Freezing one spin at a time: a lower bound for a C₉H₇ cation with one triangle and one pentagon in the Hubbard model

The neutral parent is C₉H₇, with the SMILES [CH2]C1=CC(=C)C2=C1C2=C. Its nine carbons, numbered in that order, have one π orbital each, and the 10 bonds are 1–2–3–4–5, 6–7–8–9, 2–7, 4–6 and 6–8. The Hamiltonian is H = −t Σ hᵢⱼ + U Σ nᵢ↑nᵢ↓, where hᵢⱼ = Σσ (c†ᵢσ cⱼσ + h.c.) hops along a bond. Here t = 1 and U = 1, so energies are in units of t.

We bound E₀, the lowest energy of this finite lattice model with eight π electrons, from below using only 9×9 matrices.

Bounds are rounded outwards (lower ones down, upper ones up), unless marked “about”. Gaps and percentages come from the printed numbers.

The Hückel levels are −2.597, −1.493, −1.247, −0.284, 0, 0.445, 1.334, 1.802 and 2.041, so eight free electrons close a shell below a gap of 0.284. Minimizing the one-body part and the interaction separately gives about −11.24. From above, the best determinant found, with Sᶻ = 1, gives −9.386 and a Lanczos vector of spin 1 over 15,876 determinants gives E₀ ≤ −9.498, a correlation energy of 0.112.

Every multiplet has a state with four electrons of each spin. Write H = H↑ + H↓, where H↑ has the up spins' one-body terms and half of the interaction. The down electrons don't move in H↑ (a Falicov–Kimball model), so its minimum is found by freezing them on four atoms, raising those by 0.5, and filling the lowest four levels. H↓ has the same minimum. There are 126 patterns, in 69 symmetry classes, and all were bounded in interval arithmetic in <0.01 s. These are the lowest eight and the highest two. A bond is cut if just one of its ends holds a frozen electron.

frozen on | equivalent patterns | bonds cut | moving electrons there | energy ≥
{1, 3, 5, 8} | 1 | 7 | 1.08 | −5.0164
{1, 3, 5, 6} | 2 | 7 | 1.09 | −5.0137
{1, 5, 6, 8} | 2 | 6 | 1.12 | −4.9905
{1, 5, 6, 7} | 1 | 6 | 1.19 | −4.9714
{1, 2, 3, 5} | 2 | 3 | 1.28 | −4.9473
{1, 2, 5, 8} | 2 | 6 | 1.24 | −4.9415
{3, 5, 6, 8} | 2 | 7 | 1.21 | −4.9412
{1, 2, 5, 6} | 2 | 6 | 1.25 | −4.9386
{2, 4, 6, 9} | 2 | 8 | 1.23 | −4.6619
{2, 4, 8, 9} | 1 | 8 | 1.26 | −4.6346

With {1, 3, 5, 8} frozen, the filled levels are −2.467, −1.227, −1.101 and −0.221, and the next is 0.500. Before rounding, the filled levels add up to the table's first energy, so E₀ ≥ 2×(−5.0164) = −10.0328. That closes 69% of the distance from −11.24 to the upper bound and leaves 478% of the correlation energy.

Nothing yet makes the frozen and the moving electrons share one density, as the two spins do at Sᶻ = 0 in any multiplet. Adding Σ wᵢ(nᵢ↑ − nᵢ↓) to H↑ and subtracting it from H↓ leaves H unchanged, and keeps the halves mirror images. A moving electron now pays wᵢ and a frozen one −wᵢ. The table gives mean densities per spin and atom for the pattern above, each rounded on its own, and tuned values of w, with w₁ = 0.

equivalent atoms | frozen | moving | trial state | w
1, 5 | 1 | 0.20 | 0.44 | 0
2, 4 | 0 | 0.59 | 0.50 | 0.1
3 | 1 | 0.31 | 0.49 | 0.05
6, 7 | 0 | 0.47 | 0.39 | 0.03
8 | 1 | 0.37 | 0.41 | 0.04
9 | 0 | 0.79 | 0.44 | 0.11

lowest patterns now | bonds cut | filled levels' sum ≥ | Σw over the pattern | energy ≥
{2, 3, 5, 6} | 7 | −4.6659 | 0.18 | −4.8459
{1, 2, 3, 5} | 3 | −4.6955 | 0.15 | −4.8455
{1, 3, 5, 8} | 7 | −4.7545 | 0.09 | −4.8445
{1, 2, 3, 4} | 3 | −4.5931 | 0.25 | −4.8431
{2, 6, 7, 9} | 6 | −4.5723 | 0.27 | −4.8423
{2, 3, 4, 6} | 5 | −4.5619 | 0.28 | −4.8419

So E₀ ≥ 2×(−4.8459) = −9.6918, and the gap shrinks by 64%, to 173% of the correlation energy. For other U and electron numbers N the same steps give:

U | N | a lowest pattern at w = 0 | bonds cut | E₀ ≥ | with tuned w | E₀ ≤ (determinant)
−4 | 8 | {2, 4, 6, 9} | 8 | −22.154 | −21.836 | −20.329
0.5 | 8 | {1, 3, 5, 8} | 7 | −10.606 | −10.339 | −10.283
2 | 8 | {1, 3, 5, 8} | 7 | −9.058 | −8.646 | −7.908
4 | 8 | {1, 3, 5, 8} | 7 | −7.637 | −7.155 | −5.661
8 | 8 | {1, 3, 5, 8} | 7 | −6.052 | −5.605 | −3.635
16 | 8 | {1, 3, 5, 8} | 7 | −4.805 | −4.501 | −2.640
1 | 6 | {1, 5, 9} | 3 | −10.160 | −9.694 | −9.566
1 | 10 | {2, 4, 6, 7, 8} | 5 | −9.009 | −8.646 | −8.396